Stability against breakup of charges (+3, +1, −1, −1, −2) of masses (2, 1.5, 1, 1, 1)

Five point charges move in continuous three-dimensional space, with H = Σ pᵢ²/2mᵢ + Σᵢ<ⱼ qᵢqⱼ/rᵢⱼ and ħ = 1. Particles 1 to 5 have charges +3, +1, −1, −1, −2 and masses 2, 1.5, 1, 1, 1. E is the bottom of the spectrum, at zero total momentum, with identical particles symmetric in space. Labels such as 13 name groups of particles. Is there a bound state, and by how much?

All bounds are rounded outwards (lower ones down, upper ones up), with T and the required −V rounded up. Percentages come from the printed numbers and, except the first trial function's, are rounded down.

By the HVZ theorem the continuum starts at the lowest breakup into two fragments. A trial energy proves binding only against lower bounds on those. A fragment with no attraction counts as 0, and a pair with attraction −g/r and ν = 1/mᵢ + 1/mⱼ has −g²/(2ν). Triples are bounded below by a verified local energy (Barta) or by their pairs, and quadruples by a splitting into triples. Upper bounds come from Gaussians or from their own breakups. Rounded outwards:
13, 14: g = 3, ν = 1.5, energy −3
15: g = 6, ν = 1.5, energy −12
23, 24: g = 1, ν = 5/3, energy −0.3
25: g = 2, ν = 5/3, energy −1.2
123, 124: [−3.0047, −3.0000], not shown to be below its pair 13
125: [−12.0199, −12.0000], not shown to be below its pair 15
134: [−4.8946, −4.8836], at least 62% below its pair 13
135, 145: [−12.4959, −12.4601], at least 3.8% below its pair 15
234: [−0.3156, −0.3136], at least 4.5% below its pair 23
235, 245: [−1.2017, −1.2000], not shown to be below its pair 25
1234: [−4.9009, −4.8836]
1235, 1245: [−12.5386, −12.4602]
1345: [−12.6053, −12.4817]
2345: [−1.2023, −1.2000]

The breakups, up to symmetry, are:
fragments | their charges | energy
135 + 24 | 0, 0 | [−12.7959, −12.7601]
1345 + 2 | −1, +1 | [−12.6053, −12.4817]
1235 + 4 | +1, −1 | [−12.5386, −12.4602]
234 + 15 | −1, +1 | [−12.3156, −12.3136]
125 + 34 | +2, −2 | [−12.0199, −12.0000]
134 + 25 | +1, −1 | [−6.0946, −6.0836]
1234 + 5 | +2, −2 | [−4.9009, −4.8836]
235 + 14 | −2, +2 | [−4.2017, −4.2000]
123 + 45 | +3, −3 | [−3.0047, −3.0000]
2345 + 1 | −3, +3 | [−1.2023, −1.2000]
345 + 12 | −4, +4 | 0
The lowest is 135 + 24.

A first trial function is exp(−Σ aᵢⱼrᵢⱼ²), with a₁₃ = a₁₄ = 0.066, a₁₅ = 4.5, a₂₃ = a₂₄ = 0.040, a₂₅ = 0.010 and the rest zero. Its kinetic energy is (3/2)Σaν ≈ (3/2)(2 × 0.066 × 1.5 + 4.5 × 1.5 + 2 × 0.040 × 5/3 + 0.010 × 5/3) ≈ 10.65. Each ⟨1/r⟩ is √(8/(πΩ)), where Ω is the pair's resistance in a network of conductances aᵢⱼ: Ω₁₂ = 16.73, Ω₁₃ = Ω₁₄ = 11.82, Ω₁₅ = 0.2218, Ω₂₃ = Ω₂₄ = 15.92, Ω₂₅ = 16.87, Ω₃₄ = 18.87, Ω₃₅ = Ω₄₅ = 12.01. The potential energy is 3 × 0.3901 − 6 × 0.4642 − 6 × 3.388 − 2 × 0.3999 − 2 × 0.3885 + 0.3674 + 4 × 0.4605 ≈ −21.31. The total, about −10.66, is 17% short of −12.7959.

Sums of such Gaussians, symmetrized and with every aᵢⱼ locally optimized as a random search adds terms, under a growing cap on their widths, give in ball arithmetic the upper bounds U. Margins are relative, and rounded down.
Gaussians | U | margin below −12.7959 | below −12.7601 (no proof) | seconds
1 | −10.76 | −16.0% | −15.7% | 0.04
4 | −12.56 | −1.85% | −1.57% | 0.2
12 | −12.72 | −0.594% | −0.315% | 0.8
35 | −12.7819 | −0.110% | 0.170% | 2.4
100 | −12.7969 | 0.00781% | 0.288% | 7.2
300 | −12.7997 | 0.0296% | 0.310% | 34

U first passes −12.7959 with 100 Gaussians. The system is bound, by at least 0.00380. A separate splitting of H into triples gives E ≥ −13.193, so the binding energy is at most 0.433.

In the last trial state (⟨1/r⟩ is rounded so as to raise the energy, and ⟨r⟩ is uncertified):
pairs | qᵢqⱼ | ⟨1/r⟩ | ⟨r⟩ | ⟨r⟩ of the pair alone
12 | +3 | 0.37018 | 3.50 | –
13, 14 | −3 | 0.70549 | 2.50 | 0.750
15 | −6 | 3.9558 | 0.381 | 0.375
23, 24 | −1 | 0.48936 | 3.07 | 2.50
25 | −2 | 0.37245 | 3.51 | 1.25
34 | +1 | 0.36906 | 3.64 | –
35, 45 | +2 | 0.65314 | 2.52 | –
Its potential energy is thus V ≤ −25.599, and its kinetic energy is found to be T ≤ 8.2206/m₁ + 0.20257/m₂ + 0.34834/m₃ + 0.34834/m₄ + 7.8578/m₅. For other masses the same state, best dilated, gives E ≤ −V²/(4T). That proves binding if it's below each breakup whose fragments don't have opposite charges, since a 1/r tail binds any that do. For a fragment of three or more, lighter particles keep the lower bound, and ones f times as heavy at worst multiply it by f. For example:
change | T | E ≤ | those breakups ≥ | verdict
m₁ × 0.8 | 13.828 | −11.847 | −12.796 (135 + 24) | undecided
m₁ × 1.25 | 11.978 | −13.677 | −15.920 (135 + 24) | undecided
m₂ × 0.8 | 12.834 | −12.765 | −12.769 (135 + 24) | undecided
m₂ × 1.25 | 12.773 | −12.826 | −12.822 (135 + 24) | bound
m₃ × 0.8 | 12.887 | −12.712 | −12.796 (135 + 24) | undecided
m₃ × 1.25 | 12.731 | −12.868 | −15.920 (135 + 24) | undecided
m₅ × 0.8 | 14.765 | −11.095 | −12.796 (135 + 24) | undecided
m₅ × 1.25 | 11.229 | −14.589 | −15.920 (135 + 24) | undecided
m₃ and m₄ × 0.8 | 12.974 | −12.627 | −12.757 (135 + 24) | undecided
m₃ and m₄ × 1.25 | 12.661 | −12.939 | −15.961 (135 + 24) | undecided
At the original masses it's enough that −V ≥ 25.596 > √(4 × 12.800 × 12.7959). The repulsions add up to at most 4.093 and can only raise thresholds, so they could all be 0.073% stronger.